Consistent marginals for the XZ chain in a field

Each site n ∈ ℤ has a spin ½, with Pauli matrices Xₙ, Yₙ, Zₙ, and

H = Σₙ [−XₙXₙ₊₁ + 0.5 ZₙZₙ₊₁ − Zₙ].

Bound the ground-state energy per site, e, by requiring a cluster's density matrix to look translation invariant.

Gaps and percentages come from the printed, rounded numbers.

On sites 1, 2, 3, sharing each term equally among its copies gives

K = −(1/2) (X₁X₂ + X₂X₃) + (1/4) (Z₁Z₂ + Z₂Z₃) − (1/3) (Z₁ + Z₂ + Z₃),

whose translates add up to H. The sectors of K begin at −1.079 for even parity of the number of steps down from all spins up and −1.3955 for odd. The lowest is a root of 36λ³ − 12λ² − 89λ − 3. So e ≥ −1.396 (bounds are verified and rounded outwards). Averaged over translations, the true state has the same reduced density matrix (marginal) on sites 1, 2 and on 2, 3, and minimizing ⟨K⟩ under that condition raises the bound to −1.287. To see what matters, each row below requires one more operator to have the same mean on all its copies in the cluster. Each was picked for its gain and simplicity, from up to 13 tried at that step.

operator | copies' means in the previous optimal density matrix | e ≥ | part of the full gain so far
Zₙ | 0.58, −0.24, 0.58 | −1.287 | 100%

The multipliers of these conditions add terms that cancel between translates. Rounded, they give the certificate

K′ = −0.5 X₁X₂ − 0.5 X₂X₃ + 0.25 Z₁Z₂ + 0.25 Z₂Z₃ − 0.2 Z₁ − 0.6 Z₂ − 0.2 Z₃.

On ↑↑↓, ↑↓↑, ↓↑↑, ↓↓↓ the matrix is [[−0.6, −0.5, 0, −0.5], [−0.5, −0.3, −0.5, 0], [0, −0.5, −0.6, −0.5], [−0.5, 0, −0.5, 1.5]]. The sectors of K′ begin at −1.179 for even parity and −1.2864 for odd. The lowest is a root of 100λ³ − 60λ² − 217λ + 33. So e ≥ −1.287.

On sites 1…4, equal shares give −1.2787, and equal marginals on 1, 2, 3 and on 2, 3, 4 give −1.2150.

operator | copies' means in the previous optimal density matrix | e ≥ | part of the full gain so far
Zₙ | 0.67, 0.14, 0.14, 0.67 | −1.2195 | 93%
XₙXₙ₊₁ | 0.882, 0.831, 0.882 | −1.2150 | 100%

Rounded, the multipliers of these conditions give

K″ = −0.2 X₁X₂ − 0.6 X₂X₃ − 0.2 X₃X₄ + 0.15 Z₁Z₂ + 0.2 Z₂Z₃ + 0.15 Z₃Z₄ − 0.1 Z₁ − 0.4 Z₂ − 0.4 Z₃ − 0.1 Z₄.

The sectors of K″ begin at −1.215 for even parity and −√37/5 ≈ −1.2166 for odd. So e ≥ −1.2166. The last row's −1.2150 uses the multipliers before rounding, in a separate certificate.

Matrix-product states of bond dimension χ give e ≤ −1.1977 (χ = 2) and −1.1980 (χ = 4 to 32). The best product state found has −1.1667, so the correlation energy is about 0.0313. The table's three lower bounds impose no condition, equal means for the terms of H, and equal marginals. The gap from the third to −1.1980 is given relative to the correlation energy.

cluster | states | no condition | terms of H | marginals | gap | time
1, 2 | 4 | −1.5 | −1.5 | −1.5 | 965% | 0.4 s
1, 2, 3 | 8 | −1.396 | −1.287 | −1.287 | 284% | 0.02 s
1…4 | 16 | −1.2787 | −1.215 | −1.2150 | 54% | 0.03 s
1…5 | 32 | −1.261 | −1.211 | −1.211 | 42% | 0.03 s
1…6 | 64 | −1.253 | −1.2061 | −1.2060 | 26% | 0.06 s
1…7 | 128 | −1.236 | −1.2009 | −1.2000 | 6.4% | 0.6 s

Hence −1.2000 ≤ e ≤ −1.1980. The lower bound comes from the marginals on sites 1…7, by a separate certificate that is not printed. On sites 1…7, operators outside H close 31% of the gap left at −1.2009.

uncertified mean | optimum on 3 spins | on 7 | trial state
XₙXₙ₊₁ | 0.869 | 0.870 | 0.873
ZₙZₙ₊₁ | −0.278 | −0.109 | −0.094
Zₙ | 0.278 | 0.276 | 0.278

The optimum has entropy under 0.01 bits on sites 1, 2, 3 but 0.94 on 1, 2, a drop that no translation-invariant state can have. On 1…7 the drop is 0.099 bits.

With coefficient g on O = Zₙ, equal marginals within sites 1…6 and freshly optimized trial states with χ ≤ 16 give:

g | e ≥ | e ≤ | product state | gap | ⟨O⟩ at the optimum | in the trial state
−0.25 | −1.083 | −1.071 | −1.010 | 20% | 0.043 | 0.065
−0.5 | −1.1029 | −1.0963 | −1.0417 | 12% | 0.130 | 0.132
−1 | −1.2060 | −1.1980 | −1.1667 | 26% | 0.278 | 0.278
−1.5 | −1.3824 | −1.3803 | −1.3750 | 40% | 0.474 | 0.460
−2 | −1.6930 | −1.6844 | −1.6667 | 49% | 0.803 | 0.821